Building a superpotential for the Haken exciton potential, one function at a time

In the continuum in three dimensions, H = −½∇² + V(r) in atomic units, with V(r) = −(1 + 0.25(e^(−0.5r) + e^(−r)))/r. Bound the lowest level E with ℓ = 0 and with ℓ = 1 by factorizing H. Errors are relative to the binding energy.

Bounds are rounded outwards (lower ones down, upper ones up). Errors come from the printed numbers, unless stated otherwise; those marked "under" are worst cases, rounded up.

For ℓ = 0 and any φ(r), let A = d/dr − 1/r + φ. On reduced radial functions H = ½A†A + L, where L = V + ½(φ′ + 2φ/r − φ²), so E ≥ inf L (Barta), as A†A ≥ 0. If the solution of Au = 0 has a finite norm and energy, it gives the upper bound ⟨L⟩. Maximizing inf L is a convex problem. Of 27 candidate terms, each step adds the one that does best and can be rounded and proved in interval arithmetic, with near ties going to the shorter formula. A few of the others, picked by rank, are compared with it, using unrounded and uncertified optima. The tables give each step's bounds, L at a few radii, and the time to round and prove the lower bound. Errors are measured from the middle of the node count's interval.

1. Alone, 1/(5 + r) leaves an error of 12%. Using e^(−0.2r) instead would make it 1.2 times as large, and using a constant instead would make it 2.5 times as large. With φ = 8.3/(5 + r), L = −1/r + 8.3/(r(5 + r)) − 0.25e^(−0.5r)/r − 38.595/(5 + r)² − 0.25e^(−r)/r ≥ −0.967, tightest at r ≈ 0.66. Here u = r (5 + r)^(−8.3).
2. Adding a constant removes 98% of the error. That gain would be 98% as large with r/(25 + r²), 90% with e^(−0.5r) and under 1% with 1/r. With φ = 1.77/(5 + r) + 1.146, L = 0.146/r − 0.656658 + 1.77/(r(5 + r)) − 2.02842/(5 + r) − 0.25e^(−0.5r)/r − 2.45145/(5 + r)² − 0.25e^(−r)/r ≥ −0.8655, tightest at r ≈ 0.98. Here u = r (5 + r)^(−1.77) exp(−1.146r).
3. Adding r e^(−0.5r) removes 99% of the error. That gain would be 99% as large with e^(−0.2r), 75% with r/(25 + r²) and 38% with 1/r. With φ = 1.334/(5 + r) + 1.23326 − 0.02234r e^(−0.5r), L = 0.23326/r − 0.7604651138 + 1.334/(r(5 + r)) − 1.64516884/(5 + r) − 0.25e^(−0.5r)/r − 0.03351e^(−0.5r) + 0.0331360284r e^(−0.5r) − 1.556778/(5 + r)² + 0.02980156r e^(−0.5r)/(5 + r) − 0.25e^(−r)/r − 0.0002495378r²e^(−r) ≥ −0.863231, tightest at r ≈ 0.39 and 1.5.
4. Adding r e^(−0.04r²) removes 95% of the error. That gain would be 99% as large with r/√(25 + r²). With φ = 1.254/(5 + r) + 1.24921 − 0.0232r e^(−0.5r) − 0.002156r e^(−0.04r²), φ′ = −1.254/(5 + r)² + 0.0116(r − 2)e^(−0.5r) + 0.00008624(2r² − 25)e^(−0.04r²) and L ≥ −0.8632019, tightest at r ≈ 0.34 and 1.2.

A validated node count gives −0.863200384 < E < −0.863200383.
step | lower | error | upper | error | L(0.1) | L(0.46) | L(0.93) | L(1.7) | L(3) | time
1 | −0.967 | 12% | −0.852 | 1.3% | 0.150 | −0.939 | −0.943 | −0.809 | −0.613 | 9 ms
2 | −0.8655 | 0.27% | −0.863188 | 0.0014% | −0.8582 | −0.8632 | −0.8654 | −0.8625 | −0.8488 | 30 ms
3 | −0.863231 | 0.0035% | −0.863200363 | 2.4×10⁻⁶% | −0.862951 | −0.863229 | −0.863218 | −0.863227 | −0.862757 | 70 ms
4 | −0.8632019 | 0.00018% | −0.8632003832 | under 1×10⁻⁷% | −0.8631645 | −0.8632013 | −0.8632014 | −0.8632005 | −0.8632010 | 0.1 s

Refitting without one term multiplies the final unrounded error by 190000 (1/(5 + r)), 1600 (a constant), 490 (r e^(−0.5r)) and 22 (r e^(−0.04r²)). At step 4 the dual optimum (uncertified), the lowest-energy distribution that these terms can't rule out, puts probabilities 0.310, 0.643 and 0.047 at r ≈ 0.342, 1.24 and 3.07. Its ⟨r⟩ ≈ 1.05 and ⟨V⟩ ≈ −1.90 compare with the true 1.05 and −1.91.

For ℓ = 1, L = V + ½(φ′ + 4φ/r − φ²).

1. Alone, 1/(10 + r) leaves an error of 9.9%. Using e^(−0.1r) instead would make it 1.5 times as large, and using 1/√r instead would make it 3.4 times as large. With φ = 8/(10 + r), L = −1/r + 16/(r(10 + r)) − 0.25e^(−0.5r)/r − 36/(10 + r)² − 0.25e^(−r)/r ≥ −0.16, tightest at r ≈ 3.3. Here u = r² (10 + r)⁻⁸.
2. Adding e^(−0.1r) removes 88% of the error. That gain would be 64% as large with r e^(−0.5r). With φ = 21.6/(10 + r) − 1.41e^(−0.1r), L = −1/r − 2.82e^(−0.1r)/r + 0.0705e^(−0.1r) − 0.99405e^(−0.2r) + 43.2/(r(10 + r)) + 30.456e^(−0.1r)/(10 + r) − 0.25e^(−0.5r)/r − 244.08/(10 + r)² − 0.25e^(−r)/r ≥ −0.1473, tightest at r ≈ 3.8. Here u = r² (10 + r)^(−21.6) exp(−14.1e^(−0.1r)).
3. Adding r/(1 + r²) removes 54% of the error. That gain would be 90% as large with r e^(−r). With φ = 21.6/(10 + r) − 1.407e^(−0.1r) − 0.025r/(1 + r²), φ′ = −21.6/(10 + r)² + 0.1407e^(−0.1r) + 0.025(1 + r)(r − 1)/(1 + r²)² and L ≥ −0.14638, tightest at r ≈ 3.6 and 12.

A validated node count gives −0.14558297 < E < −0.14558296.
step | lower | error | upper | error | L(0.9) | L(2.3) | L(3.9) | L(6.3) | L(10) | time
1 | −0.16 | 9.9% | −0.1425 | 2.1% | −0.073 | −0.152 | −0.158 | −0.140 | −0.110 | 10 ms
2 | −0.1473 | 1.2% | −0.145562 | 0.014% | −0.1277 | −0.1447 | −0.1472 | −0.1462 | −0.1465 | 30 ms
3 | −0.14638 | 0.55% | −0.1455816 | 0.00094% | −0.14347 | −0.14509 | −0.14633 | −0.14538 | −0.14594 | 60 ms

At step 3 the dual optimum (uncertified), the lowest-energy distribution that these terms can't rule out, puts probabilities 0.030, 0.877 and 0.093 at r ≈ 0.568, 3.71 and 12.0. Its ⟨r⟩ ≈ 4.39 and ⟨V⟩ ≈ −0.325 compare with the true 4.25 and −0.325.

These factorizations alone put the excitation energy between 0.71682 and 0.71763.